Bounds on the magnetization curve of the spin-1/2 Heisenberg antiferromagnet on a partly diamond-decorated trellis lattice, J = (1/5, 1/5, 1/5, 1)

Spins 1/2 sit on the infinite trellis lattice with each bond of one kind replaced by a bonded pair of sites, each joined to both its ends. Its 2D cell has four sites (A1, A2, B1, B2), and A1(1,0) is A1 shifted by (1,0) cells. Each cell's nine bonds form four symmetry classes:
class 1, J₁ = 1/5: A1–A1(1,0), A2–A2(1,0) (original bonds, making chains)
class 2, J₂ = 1/5: A1–A2(0,−1), A1–A2(1,−1) (original bonds, making chains)
class 3, J₃ = 1/5: A1–B1, A1–B2, A2–B1, A2–B2 (making squares)
class 4, J₄ = 1: B1–B2 (making dimers)
H = Σ J Sᵢ·Sⱼ − h Σ Sᶻᵢ counts each bond once, with ħ = 1. Bound the ground-state energy per site e at every h ≥ 0, and the field h* at which all spins become polarized.

Decimal bounds and ranges are rounded outwards (lower ends down, upper ends up), and the cone's coefficient of sin²θ up. Gaps come from the rounded bounds.

Let c₁, c₂, c₃, c₄ be the mean of ⟨S·S⟩ over each class, and m that of ⟨Sᶻ⟩, which by site letter is m = (1/2)m(A) + (1/2)m(B). Then e = (1/10)c₁ + (1/10)c₂ + (1/5)c₃ + (1/4)c₄ − hm. A piece with total spin T has Tᶻ ≤ T, so any rising line under its levels, plotted against T, is an operator inequality in Tᶻ. Averaged over the piece's symmetry copies, it holds for these means in any state. S₁, S₂, … are a piece's spins as listed, and a sum of spins shares its letter with its quantum number.

The bond A1–A1(1,0) has levels −3/4, 1/4 at T = 0, 1, so c₁ ≥ max[−3/4, 2m(A) − 3/4].
The bond A1–A2(0,−1) likewise gives c₂ ≥ max[−3/4, 2m(A) − 3/4].
The bond A1–B1 likewise gives c₃ ≥ max[−3/4, m(A) + m(B) − 3/4].
The bond B1–B2 likewise gives c₄ ≥ max[−3/4, 2m(B) − 3/4].
(a) On the triangle {A2, B1, B2}, T = S₁+S₂+S₃ gives S₁·S₂ + S₁·S₃ + S₂·S₃ = (1/2)T(T+1) − 9/8. Its lowest level for each T is −3/4, 3/4 at T = 1/2, 3/2, and Tᶻ averages to m(A) + 2m(B). So
  2c₃ + c₄ ≥ max[−3/4, (3/2)m(A) + 3m(B) − 3/2].
(b) The triangle {A1, A1(−1,0), A2(0,−1)} has the levels of (a), and Tᶻ averages to 3m(A). So
  c₁ + 2c₂ ≥ max[−3/4, (9/2)m(A) − 3/2].

Minimizing e under these, with c₁ ≤ 1/4, c₂ ≤ 1/4, c₃ ≤ 1/4, c₄ ≤ 1/4, |m(A)| ≤ 1/2 and |m(B)| ≤ 1/2, gives a broken line:
h | optimal c₁, c₂, c₃, c₄ | optimal m(A), m(B) | e ≥
0 to 1/5 | −3/4, 0, 0, −3/4 | 0, 0 | −21/80
1/5 to 3/5 | −5/12, −1/6, 0, −3/4 | 1/6, 0 | −59/240 − (1/12)h
3/5 to 7/10 | −5/12, −1/6, −1/6, −5/12 | 1/6, 1/6 | −47/240 − (1/6)h
7/10 to 6/5 | 1/4, 1/4, 0, −3/4 | 1/2, 0 | −11/80 − (1/4)h
above 6/5 | 1/4, 1/4, 1/4, 1/4 | 1/2, 1/2 | 13/80 − (1/2)h
As e is concave in h, and its slope is at least −1/2, only the corners need proof, each by a positive combination of the inequalities:
  h = 0: e = (1/20)c₁ + (3/20)c₄ + (1/10)(2c₃ + c₄) + (1/20)(c₁ + 2c₂) ≥ −3/80 − 9/80 − 3/40 − 3/80 = −21/80
  h = 1/5: e = (1/20)(c₁ − 2m(A)) + (1/10)c₄ + (1/20)(c₄ − 2m(B)) + (1/10)(2c₃ + c₄) + (1/20)(c₁ + 2c₂) ≥ −3/80 − 3/40 − 3/80 − 3/40 − 3/80 = −21/80
  h = 3/5: e = (1/20)(c₁ − 2m(A)) + (3/20)(c₄ − 2m(B)) + (1/10)(2c₃ + c₄) + (1/180)(c₁ + 2c₂) + (1/45)(2c₁ + 4c₂ − 9m(A)) ≥ −3/80 − 9/80 − 3/40 − 1/240 − 1/15 = −71/240
  h = 7/10: e = (1/20)(c₁ − 2m(A)) + (3/20)(c₄ − 2m(B)) + (1/12)(2c₃ + c₄) + (1/120)(4c₃ + 2c₄ − 3m(A) − 6m(B)) + (1/40)(2c₁ + 4c₂ − 9m(A)) ≥ −3/80 − 9/80 − 1/16 − 1/40 − 3/40 = −5/16
  h = 6/5: e = (1/20)(−m(A)) + (1/10)(c₁ − 2m(A)) + (1/10)(c₂ − 2m(A)) + (3/20)(c₄ − 2m(B)) + (1/20)(4c₃ + 2c₄ − 3m(A) − 6m(B)) ≥ −1/40 − 3/40 − 3/40 − 9/80 − 3/20 = −7/16

Trial states give upper bounds. In the cone state the spins have azimuth 0° at A1, 0° at A2, 100° at B1, 255° at B2, advancing by 150° and 255° per cell along the axes, and one polar angle θ. So e ≤ −0.0955 sin²θ + (13/80) cos²θ − (1/2)h cos θ, which is least at cos θ ≈ 0.9690 h, up to 1.
State 1 has each class-4 bond at its lowest level with T = Tᶻ = 0, and the other spins up: c₁ = 1/4, c₂ = 1/4, c₃ = 0, c₄ = −3/4 and m = 1/4, so e ≤ −11/80 − (1/4)h.
State 2 has all spins up: c₁ = 1/4, c₂ = 1/4, c₃ = 1/4, c₄ = 1/4 and m = 1/2, so e ≤ 13/80 − (1/2)h.

The pieces are added one at a time below. Gaps are relative to 0.1375, the size of the trial energy at h = 0. The last column is what the inequalities allow once e is at most the trial energy, before that is rounded.
h | e ≥ from bonds | with (a) | with (b) | e ≤ | gap | m over its saturated value
0 | −0.4875 | −0.3375 | −0.2625 | −0.1375 (state 1) | 91% | ≤ 0.50
0.2 | −0.4875 | −0.3375 | −0.2625 | −0.1875 (state 1) | 55% | ≤ 0.50
0.4 | −0.4875 | −0.3375 | −0.2792 | −0.2375 (state 1) | 30% | ≤ 0.50
0.6 | −0.4875 | −0.3375 | −0.2959 | −0.2875 (state 1) | 6.1% | 0.12 to 0.50
0.8 | −0.4875 | −0.3625 | −0.3375 | −0.3375 (state 1) | 0% | 1/2
1 | −0.4875 | −0.3875 | −0.3875 | −0.3875 (state 1) | 0% | 1/2

For 7/10 < h < 6/5 the lower bound meets state 1, which proves a magnetization plateau at m = 1/4, or 1/2 of saturation. Above h = 6/5 the lower bound equals the polarized state's energy, so h* ≤ 6/5 = 1.2. The cone is lower than that state up to h = 1.032. Small tilts εu, with u = 0, 0, −1, 1 on A1, A2, B1, B2, do better. As Σ(uᵢ − uⱼ)² is 0, 0, 4 and 4 by class, they change a cell's energy by ε²/2 times hΣSᵢuᵢ² − ΣJSᵢSⱼ(uᵢ − uⱼ)² = h − 6/5, which is negative for h < 6/5. So h* = 6/5 exactly.